Rotating before bounding: five Pauli strings on five qubits

Each site has a spin ½ with Pauli matrices X, Y, Z, and a string is a product of these. Enclose the lowest eigenvalue E₀ of
  (a) H = X₅ + Z₁Y₄ + Z₂X₄ − Z₄Y₅ − Z₁Z₃X₅
  (b) H = X₅ + 4Z₁Y₄ + Z₂X₄ − 4Z₄Y₅ − 3Z₁Z₃X₅
  (c) H = 2X₅ − Z₁Y₄ + Z₂X₄ + 2Z₄Y₅ − 2Z₁Z₃X₅

Bounds, including intermediate ones, are rounded outwards (lower ones down, upper ones up). Percentages come from the rounded numbers as printed.

(a) A sum Σ aP of mutually anticommuting strings squares to Σ a², so it is at least −√(Σ a²). Splitting the terms into such groups,
  Z₂X₄ + Z₁Y₄ − Z₄Y₅ ≥ −√(1 + 1 + 1) = −√3
  X₅ − Z₁Z₃X₅ ≥ −2 (term by term)
and E₀ ≥ −2 − √3 ≥ −3.7321.

A unitary U = exp(iθG/2) keeps the spectrum but changes this bound, so G and θ can be chosen to improve it. A string P that anticommutes with G becomes U†PU = cP + i·sPG, where c = cos θ and s = sin θ. G = Z₄Z₅ with c = 0.6, s = 0.8 sends
  X₅ → 0.6X₅ + 0.8Z₄Y₅, Z₁Y₄ → 0.6Z₁Y₄ − 0.8Z₁X₄Z₅, Z₂X₄ → 0.6Z₂X₄ + 0.8Z₂Y₄Z₅, −Z₄Y₅ → −0.6Z₄Y₅ + 0.8X₅, −Z₁Z₃X₅ → −0.6Z₁Z₃X₅ − 0.8Z₁Z₃Z₄Y₅
and gives H′ = 1.4X₅ + 0.2Z₄Y₅ + 0.6Z₁Y₄ − 0.8Z₁X₄Z₅ + 0.6Z₂X₄ + 0.8Z₂Y₄Z₅ − 0.6Z₁Z₃X₅ − 0.8Z₁Z₃Z₄Y₅.

Grouping again,
  0.6Z₂X₄ + 0.6Z₁Y₄ − 0.8Z₁Z₃Z₄Y₅ ≥ −1.167
  1.4X₅ − 0.8Z₁X₄Z₅ + 0.8Z₂Y₄Z₅ ≥ −1.8
  −0.6Z₁Z₃X₅ + 0.2Z₄Y₅ ≥ −0.633
so E₀ ≥ −3.6.

For an upper bound, use the original H and start from the uniform mixture with Z₁Z₃ = Z₁Y₄ = X₅ = −1. Apply U in turn for
  G = Z₁Z₂Z₄, c₁ = 21/29, s₁ = 20/29
  G = Z₄Z₅, c₂ = 24/25, s₂ = 7/25
Only products of the fixed strings have nonzero means in the starting state, so ⟨X₅⟩ = −c₂ = −24/25, ⟨Z₁Y₄⟩ = −c₁c₂ = −504/725, ⟨Z₂X₄⟩ = −s₁c₂ = −96/145, ⟨Z₄Y₅⟩ = s₂ = 7/25, ⟨Z₁Z₃X₅⟩ = c₂ = 24/25. This gives ⟨H⟩ = −24/25 − 504/725 − 96/145 − 7/25 − 24/25 = −2579/725 ≤ −3.5572.

Hence −3.6 ≤ E₀ ≤ −3.5572, a gap of 1.2% of the trial energy's depth below the spectrum's mean (at 0). Numerically (uncertified) E₀ ≈ −3.5576, so the lower bound has over 99% of the slack.

(b) Grouping the terms,
  Z₂X₄ + 4Z₁Y₄ − 4Z₄Y₅ ≥ −√(1 + 16 + 16) = −√33
  X₅ − 3Z₁Z₃X₅ ≥ −4 (term by term)
and E₀ ≥ −4 − √33 ≥ −9.7446.

G = Z₁Z₃Z₄Z₅ with c = 0.6, s = −0.8 sends
  X₅ → 0.6X₅ − 0.8Z₁Z₃Z₄Y₅, 4Z₁Y₄ → 2.4Z₁Y₄ + 3.2Z₃X₄Z₅, Z₂X₄ → 0.6Z₂X₄ − 0.8Z₁Z₂Z₃Y₄Z₅, −4Z₄Y₅ → −2.4Z₄Y₅ − 3.2Z₁Z₃X₅, −3Z₁Z₃X₅ → −1.8Z₁Z₃X₅ + 2.4Z₄Y₅
and gives H′ = 0.6X₅ − 0.8Z₁Z₃Z₄Y₅ + 2.4Z₁Y₄ + 3.2Z₃X₄Z₅ + 0.6Z₂X₄ − 0.8Z₁Z₂Z₃Y₄Z₅ − 5Z₁Z₃X₅.

Grouping again,
  0.6Z₂X₄ + 2.4Z₁Y₄ − 0.8Z₁Z₃Z₄Y₅ ≥ −2.6
  0.6X₅ ≥ −0.6
  −5Z₁Z₃X₅ + 3.2Z₃X₄Z₅ − 0.8Z₁Z₂Z₃Y₄Z₅ ≥ −5.99
so E₀ ≥ −9.19.

For an upper bound, use the original H and start from the uniform mixture with Z₁Z₃ = Z₁Y₄ = X₅ = −1. Apply U in turn for
  G = Z₄Z₅, c₁ = 15/17, s₁ = 8/17
  G = Z₁Z₂Z₄, c₂ = 24/25, s₂ = 7/25
Then ⟨X₅⟩ = −c₁ = −15/17, ⟨Z₁Y₄⟩ = −c₁c₂ = −72/85, ⟨Z₂X₄⟩ = −c₁s₂ = −21/85, ⟨Z₄Y₅⟩ = s₁ = 8/17, ⟨Z₁Z₃X₅⟩ = c₁ = 15/17. This gives ⟨H⟩ = −15/17 + 4·(−72/85) − 21/85 − 4·(8/17) − 3·(15/17) = −769/85 ≤ −9.0470.

Hence −9.19 ≤ E₀ ≤ −9.0470, a gap of 1.6% of the trial energy's depth below the spectrum's mean (at 0). Numerically E₀ ≈ −9.0545, so the lower bound has 95% of the slack.

(c) Grouping the terms,
  Z₂X₄ − Z₁Y₄ ≥ −√(1 + 1) = −√2
  −2Z₁Z₃X₅ + 2Z₄Y₅ ≥ −√(4 + 4) = −2√2
  2X₅ ≥ −2
and E₀ ≥ −2 − 3√2 ≥ −6.2427.

G = Z₄Z₅ with c = 0.6, s = −0.8 sends
  2X₅ → 1.2X₅ − 1.6Z₄Y₅, −Z₁Y₄ → −0.6Z₁Y₄ − 0.8Z₁X₄Z₅, Z₂X₄ → 0.6Z₂X₄ − 0.8Z₂Y₄Z₅, 2Z₄Y₅ → 1.2Z₄Y₅ + 1.6X₅, −2Z₁Z₃X₅ → −1.2Z₁Z₃X₅ + 1.6Z₁Z₃Z₄Y₅
and gives H′ = 2.8X₅ − 0.4Z₄Y₅ − 0.6Z₁Y₄ − 0.8Z₁X₄Z₅ + 0.6Z₂X₄ − 0.8Z₂Y₄Z₅ − 1.2Z₁Z₃X₅ + 1.6Z₁Z₃Z₄Y₅.

Grouping again,
  0.6Z₂X₄ − 0.6Z₁Y₄ − 0.4Z₄Y₅ ≥ −0.939
  2.8X₅ + 1.6Z₁Z₃Z₄Y₅ ≥ −3.225
  −1.2Z₁Z₃X₅ − 0.8Z₁X₄Z₅ − 0.8Z₂Y₄Z₅ ≥ −1.65
so E₀ ≥ −5.814.

For an upper bound, use the original H and start from the uniform mixture with Z₁Z₃ = X₅ = −1, Z₁Y₄ = 1. Apply U in turn for
  G = Z₁Z₂Z₄, c₁ = 21/29, s₁ = −20/29
  G = Z₄Z₅, c₂ = 12/13, s₂ = −5/13
Then ⟨X₅⟩ = −c₂ = −12/13, ⟨Z₁Y₄⟩ = c₁c₂ = 252/377, ⟨Z₂X₄⟩ = s₁c₂ = −240/377, ⟨Z₄Y₅⟩ = s₂ = −5/13, ⟨Z₁Z₃X₅⟩ = c₂ = 12/13. This gives ⟨H⟩ = 2·(−12/13) − 252/377 − 240/377 + 2·(−5/13) − 2·(12/13) = −2174/377 ≤ −5.7665.

Hence −5.814 ≤ E₀ ≤ −5.7665, a gap of 0.82% of the trial energy's depth below the spectrum's mean (at 0). Numerically E₀ ≈ −5.7718, so the lower bound has 89% of the slack.